Necessary and sufficient conditions for the well r e^(−r) + 4e^(−3r) to bind

In the continuum in three dimensions, H = −∇² − g v(r) (ħ = 1, mass ½), with v(r) = r e^(−r) + 4e^(−3r). For angular momenta ℓ = 0, 1, 3, 4, 6, 7 and 8, bound the coupling at which the first bound state appears.

Bounds and their coefficients are rounded outwards (lower bounds down, sufficient couplings up). The table of lower bounds and the errors come from the printed numbers.

With t = ln r and λ = ℓ + ½, a sector binds exactly when some w(t), which stands for √r times the radial function, has ∫(w′² + λ²w²) dt < g∫q w² dt, where q = r²v. Hölder's inequality and the sharp Sobolev inequality on the line then require g^p I(p) ≥ C(2λ)^(2p−1), with I(p) = ∫q^p dt and C = p^p Γ(p)²/((p − 1)^(p−1) Γ(2p)) (Glaser–Martin–Grosse–Thirring). p = 1 is Bargmann's condition.

I(1) = ∫ [r²e^(−r) + 4r e^(−3r)] dr = 2 + 4/9 = 22/9 ≈ 2.44444, so g ≥ 9λ/11
I(5/4) = ∫ r^(3/2) (r e^(−r) + 4e^(−3r))^(5/4) dr ≈ 2.28863, so g ≥ 1.3295λ^(6/5)
I(3/2) = ∫ r²(r e^(−r) + 4e^(−3r))^(3/2) dr ≈ 2.19939, so g ≥ 1.5100λ^(4/3)
I(2) = ∫ [r⁵e^(−2r) + 8r⁴e^(−4r) + 16r³e^(−6r)] dr = 15/8 + 3/16 + 2/27 = 923/432 ≈ 2.13657, so g ≥ 1.5799λ^(3/2)
I(3) = ∫ [r⁸e^(−3r) + 12r⁷e^(−5r) + 48r⁶e^(−7r) + 64r⁵e^(−9r)] dr = 4480/2187 + 12096/78125 + 34560/823543 + 2560/177147 ≈ 2.25971, so g ≥ 1.4714λ^(5/3)
I(4) = ∫ [r¹¹e^(−4r) + 16r¹⁰e^(−6r) + 96r⁹e^(−8r) + 256r⁸e^(−10r) + 256r⁷e^(−12r)] dr = 155925/65536 + 350/2187 + 8505/262144 + 4032/390625 + 35/11664 ≈ 2.58503, so g ≥ 1.3532λ^(7/4)
I(6) = ∫ [r¹⁷e^(−6r) + 24r¹⁶e^(−8r) + 240r¹⁵e^(−10r) + 1280r¹⁴e^(−12r) + 3840r¹³e^(−14r) + 6144r¹²e^(−16r) + 4096r¹¹e^(−18r)] dr ≈ 3.76681, so g ≥ 1.1961λ^(11/6)
p → ∞ is Hardy's bound. q peaks at r ≈ 2.98, where dq/dr = −r²(r − 3)e^(−r) − 4r(3r − 2)e^(−3r) vanishes, and q ≤ 1.3489 gives g ≥ 0.74134λ².

The resulting lower bounds on g are:
ℓ | p = 1 | 5/4 | 3/2 | 2 | 3 | 4 | 6 | ∞
0 | 0.409 | 0.578 | 0.5992 | 0.558 | 0.463 | 0.402 | 0.335 | 0.185
1 | 1.22 | 2.16 | 2.59 | 2.902 | 2.892 | 2.75 | 2.51 | 1.66
3 | 2.86 | 5.97 | 8.02 | 10.3 | 11.87 | 12.119 | 11.89 | 9.08
4 | 3.68 | 8.08 | 11.2 | 15.0 | 18.04 | 18.81 | 18.85 | 15.0
6 | 5.31 | 12.5 | 18.3 | 26.1 | 33.3 | 35.8 | 36.992 | 31.3
7 | 6.13 | 14.9 | 22.1 | 32.4 | 42.2 | 45.9 | 48.08 | 41.7
8 | 6.95 | 17.3 | 26.1 | 39.1 | 52.0 | 57.2 | 60.49 | 53.5

As v never rises, the s wave also needs √g ∫√v dr ≥ π/2 (Calogero–Cohn), and ∫√v dr ≈ 3.24839 gives g ≥ 0.233. Martin's s-wave condition is g² ∫v dr ∫r²v dr ≥ 1. Here ∫v dr = 1 + 4/3 = 7/3 ≈ 2.33333 and ∫r²v dr = 6 + 8/27 = 170/27 ≈ 6.29630, so g ≥ 0.260.

Any trial w gives a sufficient coupling, the left side's integral over the right's. Calogero's has a kink at r = R, and the Sobolev optimizers are smooth.
ℓ = 0: √min(r/R, R/r) with R = 2.6 gives 1/1.4180, or 0.706. √sech(ln(r/2.3)) gives (3π/8)/1.93282, or 0.6096.
ℓ = 1: min(r/R, R/r)^(3/2) with R = 2.8 gives 3/0.74320, or 4.04. sech(3 ln(r/2.6)/2) gives 4/1.33412, or 2.999.
ℓ = 3: min(r/R, R/r)^(7/2) with R = 2.9 gives 7/0.36649, or 19.2. sech³(7 ln(r/2.8)/6) gives (64/5)/1.05067, or 12.183.
ℓ = 4: min(r/R, R/r)^(9/2) with R = 2.9 gives 9/0.29026, or 31.1. sech³(3 ln(r/2.8)/2) gives (576/35)/0.862932, or 19.072.
ℓ = 6: min(r/R, R/r)^(13/2) with R = 2.9 gives 13/0.20412, or 63.7. sech⁵(13 ln(r/2.9)/10) gives (6656/231)/0.776564, or 37.105.
ℓ = 7: min(r/R, R/r)^(15/2) with R = 2.9 gives 15/0.17757, or 84.5. sech⁵(3 ln(r/2.9)/2) gives (2560/77)/0.685841, or 48.48.
ℓ = 8: min(r/R, R/r)^(17/2) with R = 2.9 gives 17/0.15708, or 108.3. sech⁸(17 ln(r/2.9)/16) gives (32768/715)/0.749569, or 61.141.

A validated node count gives the true thresholds, and relative errors are measured from the middle of its interval. The table has them for the better upper bound and for the best finite p above. Its last columns share out the latter's loss, unless that is negligible, between the two inequalities, in the true state (uncertified).
ℓ | between | upper bound's error | p | its error | Hölder's share | Sobolev's
0 | 0.60766 and 0.60767 | 0.32% | 3/2 | 1.4% | 83% | 17%
1 | 2.9723 and 2.9724 | 0.90% | 2 | 2.4% | 73% | 27%
3 | 12.1665 and 12.1666 | 0.14% | 4 | 0.39% | 77% | 23%
4 | 18.9851 and 18.9852 | 0.46% | 6 | 0.71% | 58% | 42%
6 | 37.0666 and 37.0667 | 0.10% | 6 | 0.20% | 70% | 30%
7 | 48.330 and 48.331 | 0.31% | 6 | 0.52% | 61% | 39%
8 | 61.0763 and 61.0764 | 0.11% | 6 | 0.96% | 58% | 42%